An angle-dependent inverse-square term in three dimensions

(a) In polar coordinates in three dimensions, let K = −∇² + r² + V(θ)/r² with V = 2 − 4 cos²θ − cos⁴θ (ħ²/2m = 1). Decide whether K is bounded below, and if so enclose its lowest energy E₀.
(b) As in (a), with V = 4 − 4 cos²θ − 4 cos⁴θ.
(c) As in (a), with V = 5 − 4 cos²θ − 6 cos⁴θ.

Bounds are rounded outwards (lower ones down, upper ones up). Gaps and percentages come from the rounded numbers as printed.

(a) Let Λ be the lowest level of the angular operator H = L² + V. The radial problem has Λ/r², so by Hardy's inequality K is bounded below if Λ > −1/4, and not if Λ < −1/4. The ground state of H has no node, so work among functions of θ alone. The angular Laplacian is Δψ = ψ″ + ψ′ cot θ, with weight sin θ. With c = cos θ ∈ [−1, 1], V = −c⁴ − 4c² + 2.

For real W(θ), integrating ‖ψ′ + Wψ‖² by parts gives H = A†A + U, with A = d/dθ + W and U = V + div W − W², where div W = W′ + W cot θ. As A†A ≥ 0, Λ ≥ inf U, and a number lies under U if the difference can be written with no negative term. With W = (bc³ + ac) sin θ, U = b²c⁸ + (2ab − b²)c⁶ + (a² − 2ab + 5b − 1)c⁴ + (−a² + 3a − 3b − 4)c² + 2 − a, and inf U is largest near a = 1.83 and b = −0.313. For W = (9c/5 − 7c³/25) sin θ,
  div W = −7c⁴/5 + 156c²/25 − 9/5 and W² = −49c⁸/625 + 679c⁶/625 − 531c⁴/125 + 81c²/25
  U = 49c⁸/625 − 679c⁶/625 + 231c⁴/125 − c² + 1/5
  U − 1/40 = (c² − 5/12)²[(1 − c²)(707/750 − 49c²/625) + 49/1200] + (49/11520 − 17c²/5400) ≥ 0
so Λ ≥ 1/40 = 0.025.

Take ψ = 1 + 5c²/6 + c⁴/2, so that ψ′ = (−2c³ − 5c/3) sin θ. Averaging over the normalized measure, ⟨cⁿ⁺²⟩/⟨cⁿ⟩ = (n + 1)/(n + 3) and odd moments vanish, so ⟨c²⟩ = 1/3, ⟨c⁴⟩ = 1/5, ⟨c⁶⟩ = 1/7, ⟨c⁸⟩ = 1/9, ⟨c¹⁰⟩ = 1/11 and ⟨c¹²⟩ = 1/13. Then
  norm = ⟨c⁸/4 + 5c⁶/6 + 61c⁴/36 + 5c²/3 + 1⟩ = 1/36 + 5/42 + 61/180 + 5/9 + 1 = 643/315
  kinetic = ⟨−4c⁸ − 8c⁶/3 + 35c⁴/9 + 25c²/9⟩ = −4/9 − 8/21 + 7/9 + 25/27 = 166/189
  potential = ⟨−c¹²/4 − 11c¹⁰/6 − 163c⁸/36 − 61c⁶/9 − 77c⁴/18 − 2c²/3 + 2⟩ = −1/52 − 1/6 − 163/324 − 61/63 − 77/90 − 2/9 + 2 = −27089/36855
and Λ ≤ (166/189 − 27089/36855)/(643/315) = 5281/75231 < 0.0702.

So K is bounded below. Its Friedrichs extension has E₀ = 2(1 + √(Λ + 1/4)), which increases with Λ: E₀ ≥ 2(1 + √(11/40)) = 2 + √110/10 > 3.0488 and E₀ ≤ 2(1 + √(96355/300924)) < 3.1318.

So 3.0488 ≤ E₀ ≤ 3.1318, a gap of 2.7% of E₀ itself. Numerically (uncertified) E₀ ≈ 3.13057. On the same scale the lower bound misses it by 2.6%, and the upper by 0.039%.

(b) With c = cos θ ∈ [−1, 1], V = −4c⁴ − 4c² + 4.

With W = (bc³ + ac) sin θ, U = b²c⁸ + (2ab − b²)c⁶ + (a² − 2ab + 5b − 4)c⁴ + (−a² + 3a − 3b − 4)c² + 4 − a, and inf U is largest near a = 2.78 and b = −0.378. For W = (14c/5 − 2c³/5) sin θ,
  div W = −2c⁴ + 48c²/5 − 14/5 and W² = −4c⁸/25 + 12c⁶/5 − 252c⁴/25 + 196c²/25
  U = 4c⁸/25 − 12c⁶/5 + 102c⁴/25 − 56c²/25 + 6/5
  U − 4/5 = (1 − c²)[(c² − 1/2)²(11/10 − 4c²/25) + (49/50)(c² − 5/14)²] ≥ 0
so Λ ≥ 4/5 = 0.8.

Take ψ = 1 + 3c²/2 + 3c⁴/2, so that ψ′ = (−6c³ − 3c) sin θ. Averaging over the normalized measure, ⟨cⁿ⁺²⟩/⟨cⁿ⟩ = (n + 1)/(n + 3) and odd moments vanish, so ⟨c²⟩ = 1/3, ⟨c⁴⟩ = 1/5, ⟨c⁶⟩ = 1/7, ⟨c⁸⟩ = 1/9, ⟨c¹⁰⟩ = 1/11 and ⟨c¹²⟩ = 1/13. Then
  norm = ⟨9c⁸/4 + 9c⁶/2 + 21c⁴/4 + 3c² + 1⟩ = 1/4 + 9/14 + 21/20 + 1 + 1 = 138/35
  kinetic = ⟨−36c⁸ + 27c⁴ + 9c²⟩ = −4 + 27/5 + 3 = 22/5
  potential = ⟨−9c¹² − 27c¹⁰ − 30c⁸ − 15c⁶ + 5c⁴ + 8c² + 4⟩ = −9/13 − 27/11 − 10/3 − 15/7 + 1 + 8/3 + 4 = −2872/3003
and Λ ≤ (22/5 − 2872/3003)/(138/35) = 25853/29601 < 0.874.

So K is bounded below. Its Friedrichs extension has E₀ = 2(1 + √(Λ + 1/4)), which increases with Λ: E₀ ≥ 2(1 + √(21/20)) = 2 + √105/5 > 4.049 and E₀ ≤ 2(1 + √(133013/118404)) < 4.120.

So 4.049 ≤ E₀ ≤ 4.120, a gap of 1.7% of E₀ itself. Numerically (uncertified) E₀ ≈ 4.1170. On the same scale the lower bound misses it by 1.7%, and the upper by 0.073%.

(c) With c = cos θ ∈ [−1, 1], V = −6c⁴ − 4c² + 5.

With W = (bc³ + ac) sin θ, U = b²c⁸ + (2ab − b²)c⁶ + (a² − 2ab + 5b − 6)c⁴ + (−a² + 3a − 3b − 4)c² + 5 − a, and inf U is largest near a = 3.39 and b = −0.472. For W = (17c/5 − 12c³/25) sin θ,
  div W = −12c⁴/5 + 291c²/25 − 17/5 and W² = −144c⁸/625 + 2184c⁶/625 − 1853c⁴/125 + 289c²/25
  U = 144c⁸/625 − 2184c⁶/625 + 803c⁴/125 − 98c²/25 + 8/5
  U − 41/50 = (c² − 1/2)²[(1 − c²)(1896/625 − 144c²/625) + 43/625] + (11/2500 − c²/625) ≥ 0
so Λ ≥ 41/50 = 0.82.

Take ψ = 1 + 5c²/3 + 7c⁴/3, so that ψ′ = (−28c³/3 − 10c/3) sin θ. Averaging over the normalized measure, ⟨cⁿ⁺²⟩/⟨cⁿ⟩ = (n + 1)/(n + 3) and odd moments vanish, so ⟨c²⟩ = 1/3, ⟨c⁴⟩ = 1/5, ⟨c⁶⟩ = 1/7, ⟨c⁸⟩ = 1/9, ⟨c¹⁰⟩ = 1/11 and ⟨c¹²⟩ = 1/13. Then
  norm = ⟨49c⁸/9 + 70c⁶/9 + 67c⁴/9 + 10c²/3 + 1⟩ = 49/81 + 10/9 + 67/45 + 10/9 + 1 = 2153/405
  kinetic = ⟨−784c⁸/9 + 224c⁶/9 + 460c⁴/9 + 100c²/9⟩ = −784/81 + 32/9 + 92/9 + 100/27 = 632/81
  potential = ⟨−98c¹²/3 − 616c¹⁰/9 − 437c⁸/9 − 98c⁶/9 + 161c⁴/9 + 38c²/3 + 5⟩ = −98/39 − 56/9 − 437/81 − 14/9 + 161/45 + 38/9 + 5 = −15193/5265
and Λ ≤ (632/81 − 15193/5265)/(2153/405) = 25887/27989 < 0.925.

So K is bounded below. Its Friedrichs extension has E₀ = 2(1 + √(Λ + 1/4)), which increases with Λ: E₀ ≥ 2(1 + √(107/100)) = 2 + √107/5 > 4.068 and E₀ ≤ 2(1 + √(131537/111956)) < 4.168.

So 4.068 ≤ E₀ ≤ 4.168, a gap of 2.4% of E₀ itself. Numerically (uncertified) E₀ ≈ 4.1634. On the same scale the lower bound misses it by 2.3%, and the upper by 0.11%.